How much do the electrons of Lr⁺ repel?

The lawrencium ion Lr⁺ has 102 electrons and a fixed nucleus, with H = Σᵢ(−½∇ᵢ² − 103/rᵢ) + W (continuum, nonrelativistic, atomic units), where W sums 1/rᵢⱼ over 5151 pairs. Bound ⟨W⟩ and ⟨Σ1/rᵢ⟩ in an exact ground state, of energy E.

Bounds are rounded outwards (lower ones down, upper ones up). The gap and percentages come from the printed numbers.

The Hartree–Fock determinant [Rn] 5f¹⁴ 6d² ³F gives E ≤ −33557. So for any number t, a lower bound L on H + tW gives, in the ground state, t⟨W⟩ ≥ L − E ≥ L + 33557. Smearing the 102 electrons to Gaussians of width s lowers their repulsion, and their difference from a screening charge (charges q shaped like exp(−r²/a²)) has a positive Coulomb energy. Dropping that square gives Onsager's inequality W ≥ Σᵢu(rᵢ) − D, with u(r) = maxₛ[Σq erf(r/√(a² + s²))/r − 1/(√(2π)s)] and D = ΣΣqq′/√(π(a² + a′²)). That leaves independent electrons, whose lowest levels we add up. At t = 0, (q, a) = (3.9, 0.021), (15.5, 0.076), (38.8, 0.23), (41.5, 0.75) gives D ≤ 13005.64 (the unrounded sum of self-energies near 289, 1261, 2611, 916 and cross terms near 865, 739, 243, 2801, 963, 2316). At a few radii, with one term for each Gaussian and the smeared electron's self-energy last, adding the terms as rounded:

r | best s | u(r) | screened charge 103 − ru
0.01 | 0.011 | 175 + 226 + 190 + 62 − 36 = 617 | 96.8
0.03 | 0.016 | 116 + 214 + 189 + 62 − 25 = 556 | 86.3
0.1 | 0.034 | 39.0 + 141.1 + 177.3 + 62.0 − 11.7 = 407.7 | 62.2
0.3 | 0.080 | 13.0 + 51.7 + 118.8 + 59.0 − 5.0 = 237.5 | 31.8
1 | 0.27 | 3.90 + 15.50 + 38.80 + 38.34 − 1.48 = 95.06 | 7.9
3 | 1.2 | 1.30 + 5.16 + 12.93 + 13.80 − 0.33 = 32.86 | 4.4

Lower bounds on the filled levels of −½∇² − 103/r + u are 1s² −4701.25, 2s² −839.49, 2p⁶ −817.21, 3s² −221.61, 3p⁶ −209.97, 3d¹⁰ −187.71, 4s² −60.03, 4p⁶ −54.35, 4d¹⁰ −43.57, 4f¹⁴ −28.48, 5s² −14.03, 5p⁶ −11.63, 5d¹⁰ −7.27, 6s² −2.64, 6p⁶ −2.01, 5f¹⁴ −1.95, 6d² −1.15, so E ≥ −21062.94 − 13005.64 ≥ −34069. That gap, 512 or 1.5% of the upper bound's size, gets divided by t, so t can't be small, while a large t distorts the atom.

The ground state's kinetic energy is |E| (virial theorem), so rescaling it gives the sharper 2|E| − t⟨W⟩ ≤ 2√(|E||L|). As |E| − √(|E||L|) grows with |E| here, 33557 may stand for |E|. The table shows both versions.

t | L | ⟨W⟩, plain | ⟨W⟩, rescaled
−1 | −51348 | ≤ 17791 | ≤ 15907
−0.7 | −45198 | ≤ 16630 | ≤ 15395
−0.5 | −41529 | ≤ 15944 | ≤ 15096
−0.3 | −38222 | ≤ 15550 | ≤ 15045
−0.2 | −36730 | ≤ 15865 | ≤ 15507
−0.15 | −36028 | ≤ 16474 | ≤ 16181
−0.07 | −34955 | ≤ 19972 | ≤ 19768
0.07 | −33242 | ≥ 4500 | ≥ 4510
0.15 | −32385 | ≥ 7813 | ≥ 7882
0.2 | −31888 | ≥ 8345 | ≥ 8451
0.3 | −30963 | ≥ 8646 | ≥ 8820
0.5 | −29370 | ≥ 8374 | ≥ 8652
0.7 | −28068 | ≥ 7841 | ≥ 8191

At t = −0.3, with u and D multiplied by 0.7, (q, a) = (2.6, 0.017), (11, 0.057), (31.8, 0.16), (56.3, 0.43) gives 0.7D ≤ 11418.36 (the unrounded sum of self-energies near 111, 593, 1765, 2059 and cross terms near 380, 406, 269, 1627, 1128, 3082) and, per electron, the lower bounds 1s² −4838.83, 2s² −944.69, 2p⁶ −928.41, 3s² −296.06, 3p⁶ −287.01, 3d¹⁰ −269.61, 4s² −112.11, 4p⁶ −107.20, 4d¹⁰ −97.76, 4f¹⁴ −84.37, 5s² −50.58, 5p⁶ −48.08, 5d¹⁰ −43.36, 5f¹⁴ −36.84, 5g¹⁰ −29.05, so H + tW ≥ −26803.48 − 11418.36 ≥ −38222. Hence ⟨W⟩ ≤ 2(33557 − √(33557 × 38222))/(−0.3) ≤ 15045.

At t = 0.3, with u and D multiplied by 1.3, (q, a) = (4.1, 0.022), (16.4, 0.082), (36.8, 0.27), (22.9, 0.89) gives 1.3D ≤ 12220.63 (the unrounded sum of self-energies near 396, 1701, 2601, 306 and cross terms near 1162, 817, 155, 3137, 616, 1329) and, per electron, the lower bounds 1s² −4611.00, 2s² −776.27, 2p⁶ −749.07, 3s² −183.90, 3p⁶ −170.44, 3d¹⁰ −144.64, 4s² −39.28, 4p⁶ −33.34, 4d¹⁰ −22.25, 4f¹⁴ −7.29, 5s² −5.35, 5p⁶ −3.36, 5d¹⁰ −0.20, 6s² −0.02, 22 at the edge of the continuum −0.01, so H + tW ≥ −18742.08 − 12220.63 ≥ −30963. Hence ⟨W⟩ ≥ 2(33557 − √(33557 × 30963))/0.3 ≥ 8820.

So 8820 ≤ ⟨W⟩ ≤ 15045, around the determinant's 12537. The width is 50% of that value and 12 times the energy gap, and rescaling removed 9.8% of the plain interval. The virial theorem also gives 103⟨Σ1/rᵢ⟩ = ⟨W⟩ + 2|E|, so ⟨Σ1/rᵢ⟩ is between (8820 + 67114)/103 ≥ 737 and (15045 + 68138)/103 ≤ 808. The determinant has 2 × 102.4 + 2 × 24.4 + 6 × 24.5 + 2 × 9.7 + 6 × 9.7 + 10 × 9.7 + 2 × 4.5 + 6 × 4.4 + 10 × 4.3 + 14 × 4.1 + 2 × 2.2 + 6 × 2.1 + 10 × 1.9 + 14 × 1.4 + 2 × 0.9 + 6 × 0.8 + 2 × 0.5 ≈ 774, subshell by subshell. The ratio of repulsion to nuclear attraction, ⟨W⟩/(⟨W⟩ + 2|E|), lies between 0.114 and 0.184.